Torsional levels of cyclopropanecarbonyl chloride

Let φ be the O–C–C–H dihedral angle of cyclopropanecarbonyl chloride (SMILES O=C(Cl)C1CC1). In cm⁻¹, on 2π-periodic functions,

H = −(d/dφ)F(d/dφ) + V, F = 0.674 + 0.027 cos φ + 0.031 cos 2φ,
V = 1085 + 262 cos φ − 1018 cos 2φ − 208 cos 3φ − cos 4φ + 12 cos 5φ.

V was fitted to MP2/def2-TZVP energies along a relaxed scan (rms error 5 cm⁻¹), and F to the inverse reduced moment of inertia; the rounded numbers define H. Let E₀ < E₁ < … be the levels whose states are even in φ. Bound the ground level E₀ and the spacings above it, and find what they prove about the shape of cyclopropanecarbonyl chloride. All claims are about this model, not about experiment.

Bounds, including derived ones, the tabulated min U and any figure marked "at least", are rounded outwards (lower ones down, upper ones up). Percentages come from the printed numbers.

Between 0° and 180°, V peaks at 78° (2201.6). The well at 0° has V = 132.000 and V″ = 5398.00, so its harmonic quantum is √(2·0.732000·5398.00) = 88.897 and its harmonic ground level 176.449. The well at 180° has V = 0.000 and V″ = 2778.00, so its harmonic quantum is √(2·0.678000·2778.00) = 61.376 and its harmonic ground level 30.688.

For any S(φ), Barta's inequality with exp S gives E₀ ≥ min U, where U = V − (FS′)′ − FS′². A cosine series S makes U a polynomial in cos φ, whose minimum is checked by Sturm's theorem.

S = −45 cos φ gives U ≈ 418.2688 + 218.6988 cos φ − 368.1775 cos 2φ − 196.4237 cos 3φ + 14.6937 cos 4φ + 12.0000 cos 5φ, with the minima 99 at 0° and 30.4773 at 174°.

S = −53.4643 cos φ − 2.10519 cos 2φ gives a U with the minima 85 at 14°, 30.539502 at 170° and 30.539520 at 180°.

cosines in S | best min U found | distance to the upper bound 30.540456, relative to the zero-point energy 30.5 | time
1 | 30.477 | 0.21% | 70 ms
2 | 30.53950 | 0.0031% | 100 ms

Excited levels need another argument. Keep cos mφ for m ≤ M. Within the omitted waves H ≥ 0.64m², and only the first 5 of them couple back, so a finite matrix bounds every level from below. That floor passes E₂ only from m ≈ √(176.2/0.64) = 16.6. The upper ends are Ritz values, and the results after this table use M = 40.

M | E₀ | E₂ | time
8 | [−223, 47] | [62, 358] | 8 ms
16 | [−92, 31] | [31, 178] | 10 ms
24 | [30.5389, 30.5407] | [152, 177] | 20 ms
32 | [30.540455, 30.540456] | [176.173356, 176.173378] | 30 ms
40 | [30.540455, 30.540456] | [176.173372, 176.173373] | 40 ms

In this table Barta's bound with 2 cosines is passed at M = 32. The lowest harmonic level, 30.688, is too high by at least 0.14.

With E₁ in [151.8291, 151.8292], the spacing E₁ − E₀ is 121.28 to 121.29. The same truncation works in the other sector, where the bounds are subtracted before rounding. Among sin mφ, the lowest level is 60.885 to 60.886 above E₀. E₀ is about 2171.1 below the lowest peak, at 78°.

Which levels belong to the well at 0°? A Ritz vector's residual, over the certified distance to the neighbouring levels, bounds the error in any probability (Davis–Kahan), here by 5×10⁻⁵. The weights from 0° to 78°, with its symmetric images, are:

level | energy | weight
E₀ | [30.540455, 30.540456] | ≤ 0.001
E₁ | [151.8291, 151.8292] | ≤ 0.001
E₂ | [176.173372, 176.173373] | ≥ 0.999

So E₂ is the first of these levels to lie mostly in that range, and it is below the well's rim, 2201.6. That conformer of cyclopropanecarbonyl chloride is 145.63 to 145.64 cm⁻¹ above the ground level. Against the well at 180°, the minima alone would say 132.00, and the harmonic levels 145.76.

Gaps and ratios use the printed bounds unless stated. Intermediate decimals and uncertified values are each rounded from full precision, but the harmonic levels and the differences between wells use the printed ones.